Exact dimer ground states of a spin-(½, ½, 1, 1) chain with two dimers per cell

Each cell n ∈ ℤ has spins aₙ, bₙ, cₙ and dₙ of lengths ½, ½, 1 and 1 (ħ = 1), in that order. With Tₙ = aₙ + bₙ and Uₙ = cₙ + dₙ,

H = D + λV, D = Σₙ [0.5 Tₙ² + 0.5 Uₙ²], V = Σₙ [cₙ·Tₙ₊₁ + dₙ·Tₙ + aₙ₊₁·Uₙ − bₙ₊₁·Uₙ].

Singlets on these dimers have energy 0. Bracket the range −λ₋ ≤ λ ≤ λ₊ in which no state is lower.

Bounds are rounded outwards (lower ones down, upper ones up), but values after ≈ are rounded to the nearest. Percentages come from the printed bounds.

If C is a spin, or a sum of spins, outside a dimer of total spin T, and has length at most ℓ, then −r T²/2 ≤ C·T ≤ ℓ T²/2, with r = 1 for ℓ = ½ and ℓ + 1 otherwise, the triplet being the worst case. H ≥ 0 as long as each dimer's term in D pays for its terms in λV.

For λ > 0, the terms of V, grouped by dimer, obey (cₙ₋₁ + dₙ)·Tₙ ≥ −3 Tₙ²/2 and aₙ₊₁·Uₙ − bₙ₊₁·Uₙ ≥ −(1 + 1/2) Uₙ²/2, so λ₊ ≥ 1/3. H is also the sum of the translates of

0.5 T₂² + 0.125 U₁² + 0.375 U₂² + λ[c₁·T₂ + d₂·T₂ − 0.25 a₂·U₁ + 1.25 a₃·U₂ − b₂·U₁],

which on c₁…a₃ first turns negative at |λ| = 0.4710 for total spin ½, 0.5313 for 3/2, 0.6964 for 5/2 and 1.0192 for 7/2 (and no sooner for any other), so λ₊ ≥ 0.471.

Any state with ⟨λV⟩ < 0 wins once |λ| > ⟨D⟩/|⟨V⟩|. Trial states that gained little or nothing are left out. As a product state that repeats every two cells, couple d₁ + a₂ (spin 3/2) with c₁ to total spin ½, pointing down, so that ⟨c₁·d₁⟩ = −5/3, ⟨c₁·a₂⟩ = −5/6, ⟨dᶻ₁⟩ = −5/9, ⟨aᶻ₂⟩ = −5/18 and ⟨cᶻ₁⟩ = 1/3; likewise d₂ + a₃ with c₂, pointing up; point b₁ up and b₂ down. Per cell this has ⟨D⟩ = 11/9 and ⟨V⟩ = −152/81, so λ₊ ≤ 99/152 ≈ 0.6513. The best state of a finite run, with singlets elsewhere, gives λ₊ ≤ 0.5842 on c₁…d₂ (total spin 1) and 0.5437 on c₁…b₃ (1). Matrix-product states of bond dimension χ give λ₊ ≤ 1.5079/2.8084 ≤ 0.537 (χ = 4), 1.3615/2.7792 ≤ 0.4899 (χ = 8) and 1.2711/2.6083 ≤ 0.4874 (χ = 16). Sharing each term among its copies in a cluster, equally or optimally, gives these lower bounds on λ₊:

best cluster tried of each length | equal shares | optimized | short of 0.4874 by | time
c₁…d₂ | 0.4209 | 0.458 | 6.0% | 0.04 s
c₁…a₃ | 0.464 | 0.471 | 3.4% | 0.07 s
c₁…b₃ | 0.397 | 0.472 | 3.2% | 0.2 s
a₁…a₃ | 0.378 | 0.476 | 2.3% | 0.5 s
a₁…b₃ | 0.438 | 0.4788 | 1.8% | 3 s

So 0.4788 ≤ λ₊ ≤ 0.4874. The lower bound comes from the row a₁…b₃, and the upper from the state with χ = 16, by separate certificates that are not printed.

For λ < 0, the terms of −V, grouped by dimer, obey −(cₙ₋₁ + dₙ)·Tₙ ≥ −2 Tₙ²/2 and bₙ₊₁·Uₙ − aₙ₊₁·Uₙ ≥ −(1 + 1/2) Uₙ²/2, so λ₋ ≥ 1/2.

As a product state that repeats every two cells, couple c₁ + b₂ (spin 3/2) with d₁ to total spin ½, pointing down, so that ⟨c₁·d₁⟩ = −5/3, ⟨d₁·b₂⟩ = −5/6, ⟨cᶻ₁⟩ = −5/9, ⟨bᶻ₂⟩ = −5/18 and ⟨dᶻ₁⟩ = 1/3; likewise c₂ + b₃ with d₂, pointing up; point a₁ up and a₂ down. Per cell this has ⟨D⟩ = 11/9 and ⟨V⟩ = 40/27, so λ₋ ≤ 33/40 ≈ 0.8250. Finite runs give λ₋ ≤ 0.7082 on c₁…d₂ (total spin 1) and 0.6698 on c₁…b₃ (1). Matrix-product states give λ₋ ≤ 1.0451/1.6150 ≤ 0.6472 (χ = 8), 0.9297/1.4586 ≤ 0.6374 (χ = 16) and 0.9597/1.5079 ≤ 0.6365 (χ = 32). Clusters give these lower bounds on λ₋:

best cluster tried of each length | equal shares | optimized | short of 0.6365 by | time
a₁…b₂ | 0.604 | 0.608 | 4.5% | 0.03 s
a₁…c₂ | 0.604 | 0.608 | 4.5% | 0.05 s
c₁…b₃ | 0.505 | 0.620 | 2.6% | 0.2 s
b₁…b₃ | 0.505 | 0.620 | 2.6% | 0.6 s
a₁…b₃ | 0.534 | 0.624 | 2.0% | 3 s

So 0.624 ≤ λ₋ ≤ 0.6365. The lower bound comes from the row a₁…b₃, and the upper from the state with χ = 32, by separate certificates that are not printed.